Five protons and five neutrons in the 0g9/2 shell with pairing and a hexadecapole force: bounds on the lowest I = 1, T = 0 level

Five protons and five neutrons occupy one j = 9/2 orbit, a finite basis of 20 states, as in the simplest model of ⁹⁰Rh on a ⁸⁰Zr core. In MeV,
H = −5 n₀ − 0.6 n₁ − 0.02 n₂ + 0.4 n₃ + 0.41 n₄ + 0.02 n₅ − 0.38 n₆ − 0.26 n₇ + 0.43 n₈ − 0.13 n₉,
where n_J counts the pairs of angular momentum J = 0, …, 9 (isospin 1 for even J, 0 for odd). The pair energies are those of a hexadecapole–hexadecapole attraction, rounded, with a further 4 MeV of attraction for J = 0. Bound E, the lowest of the 36 levels with total spin I = 1 and isospin T = 0.

Bounds are rounded outwards (lower ones down, upper ones up), and the certificate's collected terms down. Gaps and percentages come from the printed numbers.

⟨H⟩ depends only on the mean n_J ≥ 0, so minimizing it under any conditions that every state obeys bounds E from below. There are 10·9/2 = 45 pairs, so E ≥ 45·(−5) = −225. Written as a sum over pairs, T² fixes Y = n₀ + n₂ + n₄ + n₆ + n₈ at T(T + 1)/2 + 3·10·8/8 = 30. Likewise I² fixes X = 2 n₁ + 6 n₂ + 12 n₃ + 20 n₄ + 30 n₅ + 42 n₆ + 56 n₇ + 72 n₈ + 90 n₉ at I(I + 1) + 10·8·j(j + 1) = 2 + 1980 = 1982. These sum rules give −104.29, at n₀ = 191/9, n₈ = 79/9 and n₉ = 15.

The square of the rank-k multipole operator (k = 2, …, 9) can't be negative. Recoupled into pairs, it is G_k = 10 + 2 Σ R_k(J) n_J ≥ 0, with R_k(J) = −10(−1)^J{9/2 9/2 J; 9/2 9/2 k} (a 6j symbol). The isovector one (k ≥ 1) is G′_k = 30 + 2 (Σ_(J even) − 3 Σ_(J odd)) R_k(J) n_J ≥ 0. The SO(5) quasi-spin Casimir gives n₀ = [(10 − v)(16 − v)/4 + t(t + 1)]/10 at seniority v and reduced isospin t. State counting allows (v, t) = (2, 0), (4, 1), (6, 2), (6, 0), (8, 1) and (10, 0), with n₀ = 14/5, 2, 8/5, 1, 3/5 and 0, so n₀ ≤ 14/5.

Of these 18 inequalities the minimum violates ten. Each step imposes the violated one that raises the bound most. Only the closest runners-up are named, and bounds come from the unrounded minima.
1. Imposing n₀ ≤ 14/5 gives E ≥ −29.02, at n₀ = 14/5, n₁ = 29/5, n₆ = 136/5 and n₉ = 46/5. In its place, G₅ (which was −35) would give −46.58, G₇ (which was −33) would give −51.44 and G₉ (which was −32) would give −55.25.
2. G₇ = 10 − (43758 n₀ − 5746 n₁ − 21216 n₂ + 11424 n₃ + 11288 n₄ − 19176 n₅ + 12597 n₆ − 4603 n₇ + 927 n₈ − 81 n₉)/21879 is −9.70 there. Imposing G₇ ≥ 0 gives E ≥ −25.29, at n₀ = 14/5, n₁ ≈ 3.04, n₂ ≈ 6.74, n₆ ≈ 20.46 and n₉ ≈ 11.96. In its place, G₆ (which was −5.6) would give −28.37, G′₂ (which was −51) would give −28.64 and G₅ (which was −6.0) would give −28.74.
3. G′₁ = 30 − (198 n₀ − 570 n₁ + 174 n₂ − 450 n₃ + 118 n₄ − 234 n₅ + 30 n₆ + 78 n₇ − 90 n₈ + 486 n₉)/99 is −35 there. Imposing G′₁ ≥ 0 gives E ≥ −23.54, at n₀ = 14/5, n₂ ≈ 4.00, n₆ ≈ 19.30, n₇ ≈ 14.21, n₈ ≈ 3.90 and n₉ ≈ 0.787. In its place, G₆ (which was −7.2) would give −24.32.
4. G′₆ = 30 + (858 n₀ − 390 n₁ − 416 n₂ + 480 n₃ + 328 n₄ − 312 n₅ − 365 n₆ − 741 n₇ − 75 n₈ − 27 n₉)/429 is −9.98 there. Imposing G′₆ ≥ 0 gives E ≥ −23.44, at n₀ = 14/5, n₁ ≈ 2.813, n₂ ≈ 4.359, n₆ ≈ 18.515, n₇ ≈ 6.934, n₈ ≈ 4.326 and n₉ ≈ 5.254. In its place, G′₅ (which was −17) would give −23.47.
5. G₆ = 10 + (858 n₀ + 130 n₁ − 416 n₂ − 160 n₃ + 328 n₄ + 104 n₅ − 365 n₆ + 247 n₇ − 75 n₈ + 9 n₉)/429 is −0.18 there. Imposing G₆ ≥ 0 gives E ≥ −23.36, at n₀ = 14/5, n₁ ≈ 2.895, n₂ ≈ 4.275, n₆ ≈ 18.412, n₇ ≈ 6.974, n₈ ≈ 4.513 and n₉ ≈ 5.131. In its place, G₃ (which was −0.76) would give −23.43.
6. G₃ = 10 − (6006 n₀ + 4550 n₁ + 2093 n₂ − 555 n₃ − 2429 n₄ − 2709 n₅ − 1120 n₆ + 1568 n₇ + 2940 n₈ − 1764 n₉)/3003 is −1.14 there. Imposing G₃ ≥ 0 gives E ≥ −23.31, at n₀ = 14/5, n₁ ≈ 2.58, n₂ ≈ 4.24, n₄ ≈ 0.104, n₅ ≈ 0.298, n₆ ≈ 18.60, n₇ ≈ 7.02, n₈ ≈ 4.26 and n₉ ≈ 5.11.
Now all 18 hold. For a certificate, subtract the conditions with rounded multipliers, collect terms, and give all 45 pairs the lowest coefficient:
H ≥ H − 5.002 (14/5 − n₀) − 0.511 G₇ − 0.01693 G′₁ − 0.1317 G′₆ − 0.4318 G₆ − 0.06498 G₃ − 0.8205 (Y − 30) − 0.007461 (X − 1982)
≥ 10.8604 − 0.7597 n₀ − 0.7593 n₁ − 0.7594 n₂ + 0.5020 n₃ − 0.7593 n₄ − 0.7593 n₅ − 0.7594 n₆ − 0.7592 n₇ − 0.7594 n₈ − 0.7593 n₉
≥ 10.8604 − 45·0.7597 ≥ −23.33. The unrounded certificate, which isn't printed, proves the stronger −23.31.
Leaving out one group at a time, the linear program falls to −26.99 without seniority, to −25.65 without the odd-rank G_k, to −23.84 without the G′_k and to −23.43 without the even-rank G_k.

Trial states in this sector bound E from above. One of greatest G₂, with n_J ≈ 1.20, 1.50, 5.98, 2.39, 6.30, 2.06, 6.13, 2.74, 10.38, 6.31, gives E ≤ −2.84. The best I = 1, T = 0 vector in 3,618 determinants (0.6 s), with n_J ≈ 2.55, 1.62, 3.33, 1.79, 3.93, 2.96, 10.77, 4.03, 9.42, 4.59, gives E ≤ −13.08. The best vector's excess of 10.25 MeV over −23.33 comes from the certificate's terms (multiplier times value in the unrounded state), led by 0.4318·7.03 for G₆ (30%), 1.2617·1.79 for n₃ (22%), 0.1317·15.2 for G′₆ (20%), 0.511·2.45 for G₇ (12%) and 5.002·0.249 for (14/5 − n₀) (12%).

For O of the form a†a†a† (T1) or a†a†a (T2), the three-body terms of O†O + OO† ≥ 0 cancel, which leaves 49 matrix conditions on the n_J, of size ≤ 10. Step 6 violates 33, above all T1 at rank 1/2 and isospin 1/2. That one implies −11 n₀ − 11 n₁ − 11 n₂ − 11 n₃ + 45 n₄ + 126 n₅ − 11 n₆ − 11 n₇ − 11 n₈ − 11 n₉ ≥ 0, where step 6 has −448, and this cut alone gives −22.44. With all 49, a minimum (uncertified) has n_J ≈ 2.80, 1.66, 3.44, 0.71, 3.17, 2.37, 13.80, 5.17, 6.79, 5.08.
conditions | E ≥ | gap | time
sum rules | −104.29 | 740% | <1 ms
linear program | −23.31 | 83% | 3 ms
+ T1 | −18.24 | 42% | 30 ms
+ T2 | −17.77 | 38% | 90 ms
Gaps to the upper bound are shares of the 12.32 MeV of binding below −0.76, the mean energy of all T = 0 states. So −17.77 ≤ E ≤ −13.08 MeV, with the lower bound from the T2 row, whose own certificate isn't printed.

Adding ⟨H⟩ ≤ −13.08 and extremizing each n_J encloses its mean in the true lowest state.
J | linear program | + T1, T2
0 | 0.87 to 2.80 | 1.63 to 2.80
1 | 0.00 to 4.89 | 0.22 to 2.73
2 | 0.04 to 8.26 | 2.41 to 5.37
3 | 0.00 to 5.70 | 0.51 to 3.47
4 | 0.00 to 9.35 | 2.63 to 7.20
5 | 0.00 to 7.46 | 1.62 to 4.47
6 | 6.36 to 19.98 | 7.72 to 15.80
7 | 0.00 to 10.25 | 2.50 to 6.93
8 | 2.47 to 12.21 | 5.18 to 10.65
9 | 1.51 to 8.25 | 3.07 to 6.70
An average state of this isospin has n₀ = 2/3, so the lowest one has at least 2.4 times as many J = 0 pairs.